36 electrons in a three-dimensional parabolic dot

N = 36 electrons have H = Σ½(pᵢ² + rᵢ²) + ΣV(rᵢⱼ) on ℝ³, in oscillator units, with V = 4/r for each of 630 pair distances r. This is Hooke's atom with ω = 1/16 in atomic units. E is the ground-state energy.

Bounds are rounded outwards (lower ones down, upper ones up). Gaps come from the printed numbers.

Filling shells gives 2 × 1.5 + 6 × 2.5 + 12 × 3.5 + 16 × 4.5 = 132 for V = 0, of which 130.5 is internal. Keeping fractions x of the internal kinetic energy and y of the trap leaves 130.5√(xy).

Tangent: convexity in r² gives 1/r ≥ 3/(2 × 5.35) − r²/(2 × 5.35³). Over 630 pairs that uses 36 × 4/5.35³ = 0.94038 of the trap, so E ≥ 1.5 + 130.5√0.05962 + 3780/5.35, at least 739.90.

Pairs: give them 0.9 of the kinetic energy and 0.99 of the trap, as 1.8p²/36 + 0.99r²/72 + 4/r each. Its levels are certified to be at least 1.1866 if even and 1.1903 if odd, and the Young diagram [2¹⁸] allows the most even pairs, (630 − 288)/2 = 171. So E ≥ 1.5 + 130.5√(0.1 × 0.01) + 171 × 1.1866 + 459 × 1.1903 ≥ 754.88. Giving them everything, as Hall and Post do, yields 755.09, which is better.

Onsager: centre a countercharge 36 on the centre of mass, ρ = 0, filling a ball of radius 5.35. Its potential is at least 54(1 − ρ²/85.8675)/5.35, and its self-energy is 777.6/5.35. Spreading each electron in a ball of radius 5.35/∛36 costs at most 0.9∛36/5.35. As field energy is positive, ΣV + 0.94038 × ½Σρᵢ² ≥ 4 × (218.019 − 19.997) up to rounding, so E ≥ 1.5 + 130.5√0.05962 + 792.088, at least 825.45.

From above, average the C(20, 16) determinants of least quanta at internal frequency Ω. By relative quanta q, with 1/r in units of √(Ω/2π):
q | pairs | ⟨1/r⟩ | product
0 | 7167/152 | 2 | 94.303
1 | 4149/19 | 4/3 | 291.158
2 | 5859/76 | 7/6 | 89.941
3 | 3525/19 | 1 | 185.526
4 | 6075/152 | 11/12 | 36.637
5 | 1071/19 | 5/6 | 46.974
6 | 105/19 | 25/32 | 4.317
The sum is 748.856, so the energy is 1.5 + 65.25(Ω + 1/Ω) + 1195.001√Ω, and Ω = 0.22 gives E ≤ 872.96.

Relative to the shift 872.96 − 132, the gaps are 18% for the tangent, 16% for pairs and 6.4% for Onsager, so 825.45 ≤ E ≤ 872.96.

For other N:
N | free | tangent point | tangent bound | radius | Onsager | Ω | upper
18 | 53 | 4.3 | 230.81 | 4.3 | 249.08 | 0.28 | 270.08
35 | 127.5 | 5.3 | 705.85 | 5.3 | 786.57 | 0.22 | 832.70
37 | 136.5 | 5.4 | 774.59 | 5.4 | 865.06 | 0.22 | 914.02
72 | 328 | 6.7 | 2357.71 | 6.7 | 2693.24 | 0.17 | 2799.69